Anticommuting sets for the transverse-field Ising model on a square

Each site has a spin ½ with Pauli matrices X, Y, Z, and a string is a product of these. Enclose the lowest eigenvalue E₀ of
  (a) H = Z₁Z₂ + Z₁Z₄ + Z₂Z₃ + Z₃Z₄ − X₁ − X₂ − X₃ − X₄
  (b) H = Z₁Z₂ + 2Z₁Z₄ + Z₂Z₃ + Z₃Z₄ − 4X₁ − 2X₂ − 5X₃ − 4X₄
  (c) H = 3Z₁Z₂ + 3Z₁Z₄ + 3Z₂Z₃ + 3Z₃Z₄ − 4X₁ − 4X₂ − 4X₃ − 4X₄

Bounds are rounded outwards (lower ones down, upper ones up). Percentages come from the rounded numbers as printed.

(a) Giving each term its own lowest eigenvalue, E₀ ≥ −8. These terms anticommute:
  Z₁Z₂ with X₁, X₂
  Z₁Z₄ with X₁, X₄
  Z₂Z₃ with X₂, X₃
  Z₃Z₄ with X₃, X₄
A sum Σ aP of mutually anticommuting strings squares to Σ a², so it is at least −√(Σ a²). Splitting the terms into such groups,
  −X₁ + Z₁Z₂ ≥ −√(1 + 1) = −√2
  −X₂ + Z₂Z₃ ≥ −√(1 + 1) = −√2
  −X₃ + Z₃Z₄ ≥ −√(1 + 1) = −√2
  −X₄ + Z₁Z₄ ≥ −√(1 + 1) = −√2
and E₀ ≥ −4√2 ≥ −5.6569.

For an upper bound, start from the state with X₁ = X₂ = X₃ = X₄ = 1. With c = cos θ and s = sin θ, U = exp(iθG/2) has U†PU = cP + i·sPG if P anticommutes with G. Apply U in turn for
  G = Z₃Y₄, c₁ = 15/17, s₁ = −8/17
  G = Y₁Z₄, c₂ = 15/17, s₂ = −8/17
  G = Y₂Z₃, c₃ = 4/5, s₃ = −3/5
  G = Y₁Z₂, c₄ = 12/13, s₄ = −5/13
Only products of the fixed strings have nonzero means in the starting state, so ⟨Z₁Z₂⟩ = s₁s₂s₃c₄ + c₂s₄ = −8679/18785, ⟨Z₁Z₄⟩ = s₂c₄ + s₁c₂s₃s₄ = −1992/3757, ⟨Z₂Z₃⟩ = s₃ = −3/5, ⟨Z₃Z₄⟩ = s₁ = −8/17, ⟨X₁⟩ = c₂c₄ − s₁s₂s₃s₄ = 2868/3757, ⟨X₂⟩ = c₃c₄ = 48/65, ⟨X₃⟩ = c₁c₃ = 12/17, ⟨X₄⟩ = c₁c₂ = 225/289. This gives ⟨H⟩ = −8679/18785 − 1992/3757 − 3/5 − 8/17 − 2868/3757 − 48/65 − 12/17 − 225/289 ≤ −5.0490.

Hence −5.6569 ≤ E₀ ≤ −5.0490, a gap of 12% of the trial energy's depth below the spectrum's mean (at 0). Numerically (uncertified) E₀ ≈ −5.2263, so the lower bound has 71% of the slack.

(b) Term by term, E₀ ≥ −20. Grouping the terms,
  −4X₁ + Z₁Z₂ ≥ −√(16 + 1) = −√17
  −2X₂ + Z₂Z₃ ≥ −√(4 + 1) = −√5
  −5X₃ + Z₃Z₄ ≥ −√(25 + 1) = −√26
  −4X₄ + 2Z₁Z₄ ≥ −√(16 + 4) = −2√5
and E₀ ≥ −3√5 − √17 − √26 ≥ −15.9304.

Putting a = ⟨P⟩ gives Σ⟨P⟩² ≤ 1 on any such set. These inequalities can be added with weights, even where the sets overlap. The weighted sets
  2 × {Z₁Z₂, X₁}
  1 × {Z₁Z₂, X₂}
  1 × {Z₂Z₃, X₂}
  2 × {Z₂Z₃, X₃}
  2 × {Z₁Z₄, X₁}
  4 × {Z₁Z₄, X₄}
  3 × {Z₃Z₄, X₃}
add up to 3⟨Z₁Z₂⟩² + 6⟨Z₁Z₄⟩² + 3⟨Z₂Z₃⟩² + 3⟨Z₃Z₄⟩² + 4⟨X₁⟩² + 2⟨X₂⟩² + 5⟨X₃⟩² + 4⟨X₄⟩² ≤ 15. By Cauchy–Schwarz, with each squared coupling divided by its coefficient in that sum,
  ⟨H⟩² ≤ 15·(1/3 + 4/6 + 1/3 + 1/3 + 16/4 + 4/2 + 25/5 + 16/4) = 250,
so E₀ ≥ −5√10 ≥ −15.8114.

For an upper bound, take these blocks side by side (unnormalized, with Z = 1 on ↑):
  3|↑↑⟩ + 4|↑↓⟩ + 4|↓↑⟩ + 3|↓↓⟩ on sites 1 and 4, with ⟨X₁⟩ = ⟨X₄⟩ = 24/25, ⟨Z₁⟩ = ⟨Z₄⟩ = 0, ⟨Z₁Z₄⟩ = −7/25
  5|↑↑⟩ + 6|↑↓⟩ + 6|↓↑⟩ + 5|↓↓⟩ on sites 2 and 3, with ⟨X₂⟩ = ⟨X₃⟩ = 60/61, ⟨Z₂⟩ = ⟨Z₃⟩ = 0, ⟨Z₂Z₃⟩ = −11/61
A term's mean is the product of its parts' means in the blocks. This gives ⟨H⟩ = 2·(−7/25) − 11/61 − 4·(24/25) − 2·(60/61) − 5·(60/61) − 4·(24/25) ≤ −15.3055.

Hence −15.8114 ≤ E₀ ≤ −15.3055, a gap of 3.3% of the trial energy's depth below the spectrum's mean (at 0). Numerically E₀ ≈ −15.4742, so the lower bound has 67% of the slack. In the numerical ground state the sets have Σ⟨P⟩² ≈ 0.94, 0.98, 0.97, 0.99, 0.97, 0.99, 0.98. Equality in the bound would need, among other things, ⟨Z₃Z₄⟩ ≈ −0.32, ⟨Z₂Z₃⟩ ≈ −0.32 and ⟨Z₁Z₂⟩ ≈ −0.32, where that state has −0.13, −0.16 and −0.18.

(c) Term by term, E₀ ≥ −28. Grouping the terms,
  −4X₁ + 3Z₁Z₂ ≥ −√(16 + 9) = −5
  −4X₂ + 3Z₂Z₃ ≥ −√(16 + 9) = −5
  −4X₃ + 3Z₃Z₄ ≥ −√(16 + 9) = −5
  −4X₄ + 3Z₁Z₄ ≥ −√(16 + 9) = −5
and E₀ ≥ −20.

For an upper bound, start from the state with X₁ = X₂ = X₃ = X₄ = 1. Apply U in turn for
  G = Z₂Y₃, c₁ = 12/13, s₁ = −5/13
  G = Z₃Y₄, c₂ = 12/13, s₂ = −5/13
  G = Y₁Z₄, c₃ = 12/13, s₃ = −5/13
  G = Z₁Y₂, c₄ = 24/25, s₄ = −7/25
Then ⟨Z₁Z₂⟩ = s₁s₂s₃c₄ + c₁s₄ = −17196/54925, ⟨Z₁Z₄⟩ = s₃ = −5/13, ⟨Z₂Z₃⟩ = s₁c₄ + c₁s₂s₃s₄ = −4476/10985, ⟨Z₃Z₄⟩ = s₂ = −5/13, ⟨X₁⟩ = c₃c₄ = 288/325, ⟨X₂⟩ = c₁c₄ − s₁s₂s₃s₄ = 47797/54925, ⟨X₃⟩ = c₁c₂ = 144/169, ⟨X₄⟩ = c₂c₃ = 144/169. This gives ⟨H⟩ = 3·(−17196/54925) + 3·(−5/13) + 3·(−4476/10985) + 3·(−5/13) − 4·(288/325) − 4·(47797/54925) − 4·(144/169) − 4·(144/169) ≤ −18.3114.

Hence −20 ≤ E₀ ≤ −18.3114, a gap of 9.2% of the trial energy's depth below the spectrum's mean (at 0). Numerically E₀ ≈ −18.6242, so the lower bound has 81% of the slack.